How a Zeeman field on O1 polarizes the rest of OHCHCHCHCHCHCHBH₂

C₆H₉BO is the planar all-trans zigzag OH–CH–CH–CH–CH–CH–CH–BH₂, numbered 1 to 8 in that order. Its chain bonds lie in the yz plane at ±30° to +y, with the even atoms towards +z, and all its angles are 120°, with the zigzag continued by the H on O1. It has O1–C2 = 1.34, C2–C3 = 1.36, C3–C4 = 1.44, C4–C5 = 1.37, C5–C6 = 1.44, C6–C7 = 1.37, C7–B8 = 1.53, O–H = 0.97, C–H = 1.09 and B–H = 1.19 Å. Ĥ is the Coulomb Hamiltonian of 8 π electrons (50 more are frozen) in 8 orbitals: π₁² π₂² π₃² π₄² of Hartree–Fock (RHF) in cc-pVDZ, and the 4 virtual π combinations closest to the STO-3G space. Its rounded integrals define a finite-basis problem, not the continuum one. Energies are in Eh, with totals counted from E(RHF) = −331.946 Eh. The Fock levels are π₁ −0.595 (75% on O1), π₂ −0.462, π₃ −0.381, π₄ −0.275 (23% on C5), π₅ 0.134 (25% on B8), π₆ 0.251 (32% on B8), π₇ 0.357 and π₈ 0.424 (24% on C6). Percentages are uncertified weights of orbitals on atoms and, below, of vectors in excitations i → a of the RHF determinant (only the largest are listed).

ψ is the lowest of 1764 ¹A′ states (in Cs), with energy E₀. Let O_b be the π spin S_z on atom b, in Löwdin-orthogonalized projections of the valence STO-3G functions. Adding −εO_a to Ĥ, where a is O1, changes ⟨O_b⟩ by εR_b to first order. Bound R_b, first when b is C7. Bounds are rounded outwards. Widths are taken from the printed bounds; other table entries, intermediate steps and diagnostics use unrounded values.

As an exception, the self-response's ratio to the uncoupled one comes from the printed numbers. Its range is rounded outwards.

R_b = 2⟨f|K⁻¹|g⟩, where K = Ĥ − E₀, and f and g are O_aψ and O_bψ, both triplets. An untimed diagonalization, then verified, supplies ψ and the gap in K ⪰ Δ for each symmetry in which f has a part:
symmetry | states | lowest state | Δ | f consists of | ‖f‖ | ‖g‖ | ⟨f, g⟩
³A′ | 2352 | 71% π₄ → π₅ | 0.136 | 30% π₁ → π₆ and 24% π₁ → π₅ | 0.1639 | 0.399 | −0.001

For any x and y, with residuals r = f − Kx and s = g − Ky, J = ⟨f, y⟩ + ⟨x, s⟩ is off by ⟨r|K⁻¹|s⟩. As ‖2K⁻¹ − 1/Δ‖ ≤ 1/Δ, R_b lies in 2J + (⟨r, s⟩ ± ‖r‖‖s‖)/Δ (Barnsley–Robinson). With x = y = 0 this is (−0.001015 ± 0.1639×0.3990)/0.136 ≈ [−0.49, 0.48]. Taking x = f/ω, with f's mean excitation energy ω = 0.489, and y likewise, gives −0.0112 + (−0.0008444 ± 0.03775×0.1748)/0.136 ≈ [−0.066, 0.032]. Later rows make J stationary in larger spaces: the span of O_cψ over all atoms c, or excitations of the determinant. Widths are relative to the uncertified R_b = −0.0278.
x and y | dimension | ms | 2J | centre shift | ± | R_b | relative width | R_a
x = y = 0 | 0 | 56 | 0 | −0.007 | 0.481 | [−0.49, 0.48] | 3490% | [0.00, 0.40]
x ∝ f, y ∝ g | 1 | 78 | −0.0112 | −0.0062 | 0.0485 | [−0.066, 0.032] | 353% | [0.109, 0.131]
span of all O_cψ | 7 | 88 | −0.028 | 0.0001 | 0.0115 | [−0.040, −0.016] | 86% | [0.1211, 0.1264]
singles | 16 | 180 | −0.017 | −0.023 | 0.292 | [−0.34, 0.26] | 2160% | [0.10, 0.27]
up to doubles | 172 | 210 | −0.018 | −0.024 | 0.271 | [−0.32, 0.23] | 1980% | [0.10, 0.26]
up to triples | 748 | 310 | −0.0274 | −0.0024 | 0.0227 | [−0.053, −0.007] | 165% | [0.121, 0.132]
up to quadruples | 1604 | 390 | −0.0275 | −0.0017 | 0.013 | [−0.043, −0.016] | 97% | [0.1218, 0.1277]
up to quintuples | 2180 | 690 | −0.027793 | 0.000001 | 0.000121 | [−0.02792, −0.02767] | 0.90% | [0.122205, 0.122293]

The 7 vectors made from the correlated ψ give an interval 23 times narrower than the 172 excitations of the determinant.

For all atoms, beside the uncertified sum over uncoupled RHF orbitals:
b | bonds from O1 | ⟨f, g⟩ | uncoupled | x ∝ f, y ∝ g | span of all O_cψ | up to quintuples | first of all the trial spaces to fix the sign
O1 | 0 | 0.0269 | 0.072 | [0.109, 0.131] | [0.1211, 0.1264] | [0.122205, 0.122293] | x ∝ f, y ∝ g
C2 | 1 | −0.0116 | −0.016 | [−0.02, 0.12] | [0.068, 0.087] | [0.07782, 0.07802] | span of all O_cψ
C3 | 2 | −0.0124 | −0.039 | [−0.19, −0.08] | [−0.164, −0.144] | [−0.154108, −0.154008] | x ∝ f, y ∝ g
C4 | 3 | 0.0011 | −6×10⁻⁵ | [−0.04, 0.09] | [0.028, 0.055] | [0.04244, 0.04255] | span of all O_cψ
C5 | 4 | −0.0032 | −0.011 | [−0.11, 0.01] | [−0.081, −0.055] | [−0.06770, −0.06758] | span of all O_cψ
C6 | 5 | 0.0004 | −0.0004 | [−0.05, 0.07] | [0.001, 0.029] | [0.01516, 0.01528] | span of all O_cψ
C7 | 6 | −0.0010 | −0.004 | [−0.066, 0.032] | [−0.040, −0.016] | [−0.02792, −0.02767] | span of all O_cψ
B8 | 7 | −0.0003 | −0.002 | [−0.021, 0.011] | [−0.0115, −0.0054] | [−0.00846, −0.00833] | span of all O_cψ

Alternation of the sign with the number of bonds provably fails at C2, C3, C4, C5, C6 and C7. The uncoupled estimate has the wrong sign at C2. By the best bounds on R_a, the self-response is 1.69 to 1.70 times the uncoupled one.